A strict-correlation bound on the ground state of two electrons hopping on 9 sites of a square lattice

A finite lattice model has two spin-½ electrons, at most two per site. The sites are A (0,0), B (1,0), C (2,0), D (1,1), E (2,1), F (0,2), G (1,2), H (2,2), J (0,3):

  A B C
    D E
  F G H
  J

The gate-screened pair energy 100(1/r − 1/√(r² + 9)) is rounded to w = 68, 41, 22, 18, 11, 10, 9, 6 at squared distances r² = 1, 2, 4, 5, 8, 9, 10, 13. A pair on one site has w = 140. An attraction −w to A (−140 on the site itself) gives the rounded site energies v = A −140, B −68, C −22, D −41, E −18, F −22, G −18, H −11, J −10. With n_i counting the particles on site i, the Hamiltonian is Ĥ = T + Σ v_i n_i + W, where W is the total repulsion and T hops with amplitude −t = −15 along the bonds AB, BC, BD, CE, DE, DG, EH, FG, FJ, GH. E₀ is its lowest eigenvalue.

Bounds are rounded outwards (lower ones down, upper ones up). Gaps come from the printed numbers.

The pair energies are
    A   B   C   D   E   F   G   H   J
A 140  68  22  41  18  22  18  11  10
B     140  68  68  41  18  22  18   9
C         140  41  68  11  18  22   6
D             140  68  41  68  41  18
E                 140  18  41  68  11
F                     140  68  22  68
G                         140  68  41
H                             140  18
J                                 140

Upper bounds. Without hopping, a best configuration (list of occupied sites) is AA, with repulsion 140 and site energy −280, so E₀ ≤ −140. A trial vector from diagonalizing 81 states of least |S_z| gives E₀ ≤ −181.52, with ⟨n⟩ = A 1.02, B 0.21, C 0.11, D 0.22, E 0.18, F 0.03, G 0.14, H 0.09, J 0.004. Gaps are relative to the 41.52 that hopping gains.

Lower bounds. For any potential u, Ĥ = (T + Σ (v_i + u_i) n_i) + (W − Σ u_i n_i). The first part describes free fermions, and is at least the sum of its lowest filled levels, which are rounded down here. The second is classical, and is at least its minimum over the 45 configurations.
1. Take u = 0. The filled levels sum to −2·143.18 = −286.36. The classical minimum is 6, at CJ. So E₀ ≥ −280.36 (gap 238%).
2. Take u = −v, which leaves bare hopping. The filled levels sum to −2·38.03 = −76.06. The classical minimum is 140 − 280 = −140, at AA (tied with AB, AC, AD, AE, AF, AG, AH and AJ). So E₀ ≥ −216.06 (gap 83%).
3. Take the mean field of the trial occupations, Σ_{j≠i} w_ij ⟨n_j⟩ + 70⟨n_i⟩, rounded and shifted: u = (77, 91, 43, 75, 46, 26, 37, 27, 0). The filled levels sum to −2·65.70 = −131.40. The classical minimum is 41 − 152 = −111, at AD. So E₀ ≥ −242.40 (gap 147%).
4. Maximize over u, which is Kohn–Sham theory with the strictly correlated functional, and round: u = (97, 58, 12, 31, 8, 12, 8, 1, 0). The filled levels sum to −2·52.54 = −105.08. The classical minimum is 68 − 155 = −87, at AB (tied with AC, AD, AE, AF, AG, AH and AJ). So E₀ ≥ −192.08 (gap 25%).

Before u is rounded, mixtures of the free ground states and of the classical minima share one density, A 1.00, B 0.40, C 0.12, D 0.20, E 0.13, F 0.01, G 0.08, H 0.05, J 0.002 (uncertified; rounding makes them total 1.99). The determinant of the filled levels is itself a trial state, with energy at most −160.3. The gap of 10.56 has two sources: the trial vector lies 7.23 above step 4's sum of levels and 3.33 above its classical minimum. Eight of the vector's likeliest configurations are
configuration | repulsion W | Σu | W − Σu above its minimum | probability
AD | 41 | 128 | 0 | 0.214
AB | 68 | 155 | 0 | 0.182
AE | 18 | 105 | 0 | 0.173
AG | 18 | 105 | 0 | 0.131
AC | 22 | 109 | 0 | 0.103
AH | 11 | 98 | 0 | 0.091
AA | 140 | 194 | 33 | 0.048
AF | 22 | 109 | 0 | 0.028

Changing the hopping, with u optimized anew and each gap relative to that hopping's gain:
t | E₀ ≥, with u = 0 | E₀ ≥, best u | E₀ ≤ | gap
1 | −274.1 | −143.48 | −142.61 | 33%
5 | −274.7 | −157.36 | −153.27 | 31%
15 | −280.4 | −192.08 | −181.52 | 25%
50 | −355.2 | −322.77 | −302.00 | 13%
100 | −579.4 | −553.69 | −528.01 | 6.6%